The equation of state of the ionic t–V model on a chain with four-rings, pentagons and five sites per cell

Spinless fermions move on an infinite one-dimensional lattice with sites A, B, C, D and E in each cell. Each cell's bonds, with the far end's cell offset in brackets, are of four types:
  α: A–B, A–B(1)
  β: A–C, C–A(1)
  γ: B–E, D–B(1)
  δ: D–E
Coordination numbers are 4 for A and B, and 2 for C, D and E.

  H = Σ_bonds [−t T_ij + V n_i n_j] + Σ_sites ε n_i,

with T_ij = c†_i c_j + h.c. and n_i = c†_i c_i. Here t = 1 and V = 1; ε = 0.25 on A; ε = −0.25 on B, C, D and E. Let e(n) be the ground-state energy per site at n fermions per site. What do bounds on it prove about the chemical potential, the charge gap at n = 3/5 and phase separation?

Bounds are rounded outwards (lower ones down, upper ones up). Percentages come from the printed numbers.

Lower bounds come from Anderson's argument. In a symmetry-averaged state equivalent terms have equal means, so one cell of H − μ Σ n_i has the same mean as any cluster operator h with the same total coefficient for each type of term. That mean is at least the lowest level of h over all particle numbers. The equivalent sites are D ~ E. The coefficients are optimized on the sites A0 B0 C0 D0 E0 B1, and then on A0 B0 C0 D0 E0 A1 B1 C1 D1 E1 A2 B2 E2, in 3 s a point. Sites are named by position, so B1 is site B of cell 1. Upper bounds are from matrix-product states of bond dimension up to 56. The gap between the two is given relative to the energy that the upper bound gains over uncorrelated sites, filled at random so as to minimize just the on-site terms.

At n = 3/5, with sites numbered from 1 as listed, the coefficients on six sites, at μ = 2.25, round to
  h = −2(T_12 + T_16)/2 − 2 T_13 − 2(T_25 + T_46)/2 − T_45 + 2(n_1 n_2 + n_1 n_6)/2 + 2 n_1 n_3 + 2(n_2 n_5 + n_4 n_6)/2 + n_4 n_5 − 2 n_1 − 2.5(n_2 + n_6)/2 − 2.5 n_3 − 5(n_4 + n_5)/2.
With 0, 1, 2, … fermions the lowest levels are about 0.00, −4.65, −8.33, −9.985, −9.982, −8.69, −5.00. The proved minimum gives e ≥ [−9.9855 + 2.25 × 3]/5 = −0.6471. A separate certificate, not shown, has less rounded coefficients, and its own minimum over all particle numbers gives −0.6468.

The table's other lower bounds, including all those on 13 sites, come from separate certificates that are not shown. Unless stated otherwise, what follows uses the better lower bound in each row. Each certificate holds at every density, as a line of slope μ below e(n).
n | lower bound, 6 sites | lower bound, 13 sites | upper bound | uncorrelated sites | gap | the better bound's line
1/10 | −0.3196 | −0.3014 | −0.2919 | −0.0156 | 3.4% | −0.0613 − 2.401n
1/5 | −0.5629 | −0.4790 | −0.4605 | −0.0125 | 4.1% | −0.2 − 1.395n
3/10 | −0.7071 | −0.6009 | −0.5768 | 0.0094 | 4.1% | −0.3066 − 0.981n
2/5 | −0.8160 | −0.6597 | −0.6293 | 0.0500 | 4.5% | −0.6501 − 0.024n
1/2 | −0.8420 | −0.6192 | −0.5973 | 0.1094 | 3.1% | −1.0537 + 0.869n
3/5 | −0.6468 | −0.4677 | −0.4557 | 0.1875 | 1.9% | −1.7931 + 2.209n
4/5 | 0.0212 | 0.1186 | 0.1276 | 0.4000 | 3.3% | −2.7638 + 3.603n
Exactly, e(0) = 0 and e(1) = 1.25.

Since e is convex, its slopes on either side of n lie between those of any chords to a lower and a higher density. The best chords give:
  n = 1/10: μ ≥ (−0.3014 − 0)/0.1 ≥ −3.02 and μ ≤ (−0.4605 + 0.3014)/0.1 ≤ −1.59
  n = 1/5: μ ≥ (−0.4790 + 0.2919)/0.1 ≥ −1.88 and μ ≤ (−0.5768 + 0.4790)/0.1 ≤ −0.97
  n = 3/10: μ ≥ (−0.6009 + 0.4605)/0.1 ≥ −1.41 and μ ≤ (−0.6293 + 0.6009)/0.1 ≤ −0.28
  n = 2/5: μ ≥ (−0.6597 + 0.5768)/0.1 ≥ −0.83 and μ ≤ (−0.5973 + 0.6597)/0.1 ≤ 0.63
  n = 1/2: μ ≥ (−0.6192 + 0.6293)/0.1 ≥ 0.10 and μ ≤ (−0.4557 + 0.6192)/0.1 ≤ 1.64
  n = 3/5: μ ≥ (−0.4677 + 0.5973)/0.1 ≥ 1.29 and μ ≤ (0.1276 + 0.4677)/0.2 ≤ 2.98
  n = 4/5: μ ≥ (0.1186 + 0.4557)/0.2 ≥ 2.87 and μ ≤ (1.25 − 0.1186)/0.2 ≤ 5.66
The charge gap at n = 3/5, the jump of the slope, is at most 2.98 − 1.29 = 1.69. Chords cannot show that it is positive.

If two densities coexist, e is linear between them. That rules out these pairs, and any that enclose them:
  0 and 1/5: mixed with weights 1/2 and 1/2, they have energy at least −0.2395, but e(1/10) ≤ −0.2919;
  1/10 and 3/10: mixed with weights 1/2 and 1/2, they have energy at least −0.4512, but e(1/5) ≤ −0.4605;
  1/5 and 2/5: mixed with weights 1/2 and 1/2, they have energy at least −0.5694, but e(3/10) ≤ −0.5768;
  3/10 and 1/2: mixed with weights 1/2 and 1/2, they have energy at least −0.6101, but e(2/5) ≤ −0.6293;
  2/5 and 3/5: mixed with weights 1/2 and 1/2, they have energy at least −0.5637, but e(1/2) ≤ −0.5973;
  1/2 and 4/5: mixed with weights 2/3 and 1/3, they have energy at least −0.3733, but e(3/5) ≤ −0.4557;
  3/5 and 1: mixed with weights 1/2 and 1/2, they have energy at least 0.3911, but e(4/5) ≤ 0.1276.

At a given μ the density minimizes e − μn. A line a + sn and a trial value Φ of e − μn then require a + (s − μ)n ≤ Φ.
  At μ = −1 the state with n = 3/10 reaches −0.2768, so n ≥ (−0.2768 + 0.2000)/(−1.395 + 1) ≥ 0.19 and n ≤ (−0.2768 + 0.6501)/(−0.024 + 1) ≤ 0.39.
  At μ = 0 the state with n = 2/5 reaches −0.6293, so n ≥ (−0.6293 + 0.3066)/(−0.981) ≥ 0.32 and n ≤ (−0.6293 + 1.0537)/0.869 ≤ 0.49.
  At μ = 1 the state with n = 1/2 reaches −1.0973, so n ≥ (−1.0973 + 0.6501)/(−0.024 − 1) ≥ 0.43 and n ≤ (−1.0973 + 1.7931)/(2.209 − 1) ≤ 0.58.
  At μ = 2.5 the state with n = 3/5 reaches −1.9557, so n ≥ (−1.9557 + 1.7931)/(2.209 − 2.5) ≥ 0.55 and n ≤ (−1.9557 + 2.7638)/(3.603 − 2.5) ≤ 0.74.